Borromean windows of AAABB and its parts, in Morse wells

Particles move in the three-dimensional continuum at zero total momentum, with H = Σkᵢpᵢ² + gΣxᵢⱼ v(rᵢⱼ), p = −i∇ and v(r) = 2 exp(−2r) − exp(−r). Here k = ħ²/2m is 1 for A and 1/5 for B, and x is 0.83 for AA, 1 for AB and 0.17 for BB. Like particles are bosons. For AAA, AAB, ABB, AAAB, AABB and AAABB, numbered as written, bound the critical g above which H has negative spectrum. Which can be bound while none of their parts is?

Bounds are rounded outwards (lower ones down, upper ones up), which can only narrow a proved window. The table's ratios come from the printed bounds, and are also rounded outwards.

Counting nodes at zero energy shows that p² + gv first binds at g₀ ∈ [2.3818, 2.3819]. So a pair binds at g₀(kᵢ + kⱼ)/x, which is in [5.739, 5.740] for AA, [2.858, 2.859] for AB and [5.604, 5.605] for BB.
If the kinetic energy T is at least Σaᵢⱼpᵢⱼ², with each pᵢⱼ conjugate to rᵢⱼ, then H ≥ 0 for g ≤ g₀ min(a/x). The naive shares (kᵢ + kⱼ)/(number of bodies − 1) drop each pair's overall motion, and Hall and Post's (kᵢ + kⱼ)(mᵢ + mⱼ)/Σm do not. Better still, take a simplex with squared edges Dᵢⱼ, put (Dⱼₗ − Dᵢₗ)/2Dᵢⱼ of each spectator's pₗ into pᵢⱼ, match T whenever pᵢ = −pⱼ and the rest vanish, and tune D until a is nearly proportional to x. Shares and their equations are exact rationals, used unrounded, and decimals of a/x are rounded down. In the other direction, a trial state has negative energy above g = ⟨T⟩/⟨−Σxv⟩.

AAA. For AA, the naive a/x = 1.204 gives 2.867, and Hall and Post's 1.606 gives 3.825.

AAB. For AA and AB, the naive a/x = (1.204, 3/5) gives 1.429, and Hall and Post's (0.6884, 36/35) gives 1.639. Edges D₁₂ = 19 and D₁₃ = 12 give p₁₂ = (p₁ − p₂)/2 and p₁₃ = (p₁ − p₃)/2 − (7/24)p₂. Matching needs
a₁₂ + 1.2535 a₁₃ ≈ 2
(1/4) a₁₂ + 1.0434 a₁₃ ≈ 1.2
so T ≈ 0.7981 p₁₂² + 0.9589 (p₁₃² + p₂₃²). Now a/x ≥ (0.9615, 0.9588), and nothing binds up to 2.283.

ABB. For AB and BB, the naive a/x = (3/5, 20/17) gives 1.429, and Hall and Post's (0.6545, 2.139) gives 1.558. Edges D₁₂ = 31 and D₂₃ = 24 give p₁₂ = (p₁ − p₂)/2 − (7/62)p₃ and p₂₃ = (p₂ − p₃)/2. Matching needs
1.3757 a₁₂ + (1/4) a₂₃ ≈ 1.2
0.2997 a₁₂ + a₂₃ ≈ 0.4
so T = 0.84568 (p₁₂² + p₁₃²) + 0.14656 p₂₃². Now a/x ≥ (0.8456, 0.8621), and nothing binds up to 2.014.

AAAB. For AA and AB, the naive a/x = (0.8032, 2/5) gives 0.952, and Hall and Post's (0.6024, 9/10) gives 1.434. Edges D₁₂ = 46 and D₁₄ = 29 give p₁₂ = (p₁ − p₂)/2 and p₁₄ = (p₁ − p₄)/2 − (17/58)(p₂ + p₃). Matching needs
(3/2) a₁₂ + 1.2580 a₁₄ ≈ 2
(1/2) a₁₂ + 1.0856 a₁₄ ≈ 1.2
so T ≈ 0.6620 (p₁₂² + p₁₃² + p₂₃²) + 0.8005 (p₁₄² + p₂₄² + p₃₄²). Now a/x ≥ (0.7975, 0.8004), and nothing binds up to 1.899.

AABB. For AA, AB and BB, the naive a/x = (0.8032, 2/5, 0.7843) gives 0.952, and Hall and Post's (0.4016, 3/5, 1.960) gives 0.956. Edges D₁₂ = 79, D₁₃ = 54 and D₃₄ = 35 give p₁₂ = (p₁ − p₂)/2, p₁₃ = (p₁ − p₃)/2 − (25/108)p₂ − (19/108)p₄ and p₃₄ = (p₃ − p₄)/2. Matching needs
a₁₂ + 2.1403 a₁₃ ≈ 2
(1/4) a₁₂ + 1.5321 a₁₃ + (1/4) a₃₄ ≈ 1.2
0.4201 a₁₃ + a₃₄ ≈ 0.4
so T ≈ 0.5603 p₁₂² + 0.6727 (p₁₃² + p₁₄² + p₂₃² + p₂₄²) + 0.1174 p₃₄². Now a/x ≥ (0.6750, 0.6726, 0.6906), and nothing binds up to 1.601.

AAABB. For AA, AB and BB, the naive a/x = (0.6024, 3/10, 10/17) gives 0.714, and Hall and Post's (0.3707, 0.5538, 1.809) gives 0.882. Edges D₁₂ = 106, D₁₄ = 71 and D₄₅ = 42 give p₁₂ = (p₁ − p₂)/2, p₁₄ = (p₁ − p₄)/2 − (35/142)(p₂ + p₃) − (29/142)p₅ and p₄₅ = (p₄ − p₅)/2. Matching needs
(3/2) a₁₂ + 2.2289 a₁₄ ≈ 2
(1/2) a₁₂ + 1.6280 a₁₄ + (1/4) a₄₅ ≈ 1.2
0.5249 a₁₄ + a₄₅ ≈ 0.4
so T ≈ 0.4792 (p₁₂² + p₁₃² + p₂₃²) + 0.5748 (p₁₄² + p₁₅² + p₂₄² + p₂₅² + p₃₄² + p₃₅²) + 0.09828 p₄₅². Now a/x ≥ (0.5773, 0.5748, 0.5780), and nothing binds up to 1.369.

Sums of correlated Gaussians (their number and time in brackets) give upper bounds. The last column is the critical g relative to the g at which one of the cluster's pairs first binds, so it is at most 1.
cluster | critical g ≥ | ≤, small basis | ≤, large basis | ratio
AAA | 3.825 | 4.576 (8, 0.3 s) | 4.564 (32, 4.1 s) | [0.666, 0.796]
AAB | 2.283 | 2.690 (8, 0.1 s) | 2.668 (32, 1.4 s) | [0.798, 0.934]
ABB | 2.014 | 2.415 (8, 0.1 s) | 2.399 (32, 1.8 s) | [0.704, 0.840]
AAAB | 1.899 | 2.400 (6, 0.3 s) | 2.375 (28, 6.1 s) | [0.664, 0.832]
AABB | 1.601 | 2.022 (10, 0.5 s) | 2.014 (48, 15 s) | [0.559, 0.705]
AAABB | 1.369 | 1.781 (6, 1.3 s) | 1.769 (28, 29 s) | [0.478, 0.619]
AAA is bound with no bound part for 4.564 < g ≤ 5.739. AAB is bound with no bound part for 2.668 < g ≤ 2.858. ABB is bound with no bound part for 2.399 < g ≤ 2.858. AAAB has negative spectrum before any pair does, but AAB is only excluded up to 2.283, so which of them binds first is undecided. AABB has negative spectrum before any pair does, but ABB is only excluded up to 2.014, so which of them binds first is undecided. AAABB has negative spectrum before any pair does, but AABB is only excluded up to 1.601, so which of them binds first is undecided.